Six s and d bosons between the U(5) and O(6) limits: the lowest L = 4 level

In the interacting boson model of a nucleus, six bosons occupy one s and five d states. With n_d the number of d bosons, d̃_m = (−1)^m d_(−m) and T_k = [d† × d̃] coupled to rank k,
H = 30 n_d − Q·Q + 2 T₄·T₄, Q = d†s + s†d̃,
in units of the quadrupole strength. Bound E, the lowest energy with angular momentum L = 4.

Bounds are rounded outwards (lower ones down, upper ones up), and gaps come from the printed numbers. In the pair matrices, diagonal elements are rounded down, and the others away from zero.

Q is a generator of O(6), and Q·Q = σ(σ + 4) − τ(τ + 3) in the labels of O(6) and O(5). Also T₄·T₄ = 18n_d(n_d + 5)/35 − [3τ(τ + 3) + L(L + 1)]/14. So at L = 4, H = f − σ(σ + 4), with f = (246/7) n_d + (36/35) n_d² + (4/7) τ(τ + 3) − 20/7, and E is at least the sum of the parts' minima. This L allows τ = 2, 3, 4, 5, 6 with n_d = τ, τ + 2, …, and f is least at n_d = 2, τ = 2. With σ ≤ 6, E ≥ 2704/35 − 60 ≥ 17.25. The two parts both conserve τ, and together are tridiagonal in n_d, since σ(σ + 4) = 6·10 − P†P with P = d̃·d̃ − s². At τ = 2 the diagonal is (1024/35, 4196/35, 8216/35) and the off-diagonal −(√216, √88), with no eigenvalue below 26.92. Next, τ = 3 has none below 66.84, τ = 4 none below 111.72 and τ = 5 none below 161.42, nor does the remaining τ. So E ≥ 26.92, which is sharp up to rounding, as these matrices are all of H.

H is also a sum over 15 pairs, once one-body terms are shared among 5 partners. On the pair states (s², d²) of spin 0, (sd, d²) of spin 2 and d² of spin 4, the pair Hamiltonian, rounded so that its lowest eigenvalues can only fall, is [−2, −4.4722; −4.4722, 20.24], [3.52, 0; 0, 15.0971] and 13.0971, with lowest eigenvalues ≥ −2.8657, 3.52 and 13.0971. So E ≥ 15·(−2.8657) ≥ −42.99. Fixing ⟨L·L⟩ = 20 gives −8.00.

Squares of one-body operators can't be negative, so they can be subtracted from H first, as can any multiple of L·L − 20, which vanishes in this sector. The best choice, rounded, is O₁†·O₁ + 1.41 (L·L − 20), with O₁ = −0.3 d†s + 1.4 s†d̃. The pair matrices become [−0.3, −2.5939; −2.5939, 34.872], [1.176, 0; 0, 21.2691] and −0.4709, with lowest eigenvalues ≥ −0.4903, 1.176 and −0.4709. So E ≥ 15·(−0.4903) ≥ −7.36. Unrounded, the bound is −7.24. Reoptimized, it falls to −8.00 without the squares of rank 2, while any other one kind can be left out to these digits.

The lowest L = 4 states of the three symmetry limits, and diagonalization (29 states), give upper bounds. The relaxations' moments are uncertified.
source | bound on E | ⟨n_d⟩ | ⟨n_d²⟩ | ⟨Q·Q⟩ | ⟨T₄·T₄⟩
U(5) vibrator | ≤ 29.26 | 2.00 | 4.00 | 38.00 | 3.63
O(6) γ-soft rotor | ≤ 52.82 | 2.86 | 9.29 | 50.00 | 8.55
SU(3) rotor | ≤ 104.76 | 3.94 | 16.77 | 41.72 | 14.14
diagonalization | ≤ 26.93 | 2.05 | 4.30 | 42.38 | 3.91
with squares (30 ms) | ≥ −7.24 | 0.83 | 5.00 | 35.95 | 1.86
pairs and L·L (20 ms) | ≥ −8.00 | 0.91 | 5.46 | 40.04 | 2.36
So 26.92 ≤ E ≤ 26.93, with the lower bound from the tridiagonal matrices. Relative to the quadrupole energy 42.38, the gaps are 23% for the separate Casimirs, 82% for pairs with ⟨L·L⟩ fixed and 81% with squares. Those last two fix only the mean of L·L, and mixing 5/39 of the true L = 12 level into the L = 0 one meets that at the energy (5/39)·196.46 + (34/39)·(−34.36) ≈ −4.77, which no positivity condition could exclude.

Two lower bounds and the upper bound, for even L up to 8:
L | tridiagonal | with squares | E ≤
0 | −34.37 | −34.39 | −34.36
2 | −5.87 | −26.32 | −5.86
4 | 26.92 | −7.24 | 26.93
6 | 63.70 | 25.07 | 63.71
8 | 104.29 | 70.17 | 104.30
E(2) − E(0) lies between 28.49 and 28.51, and the ratio [E(4) − E(0)]/[E(2) − E(0)] between 2.14 and 2.16, which excludes a harmonic vibrator's 2 and a rigid rotor's 10/3.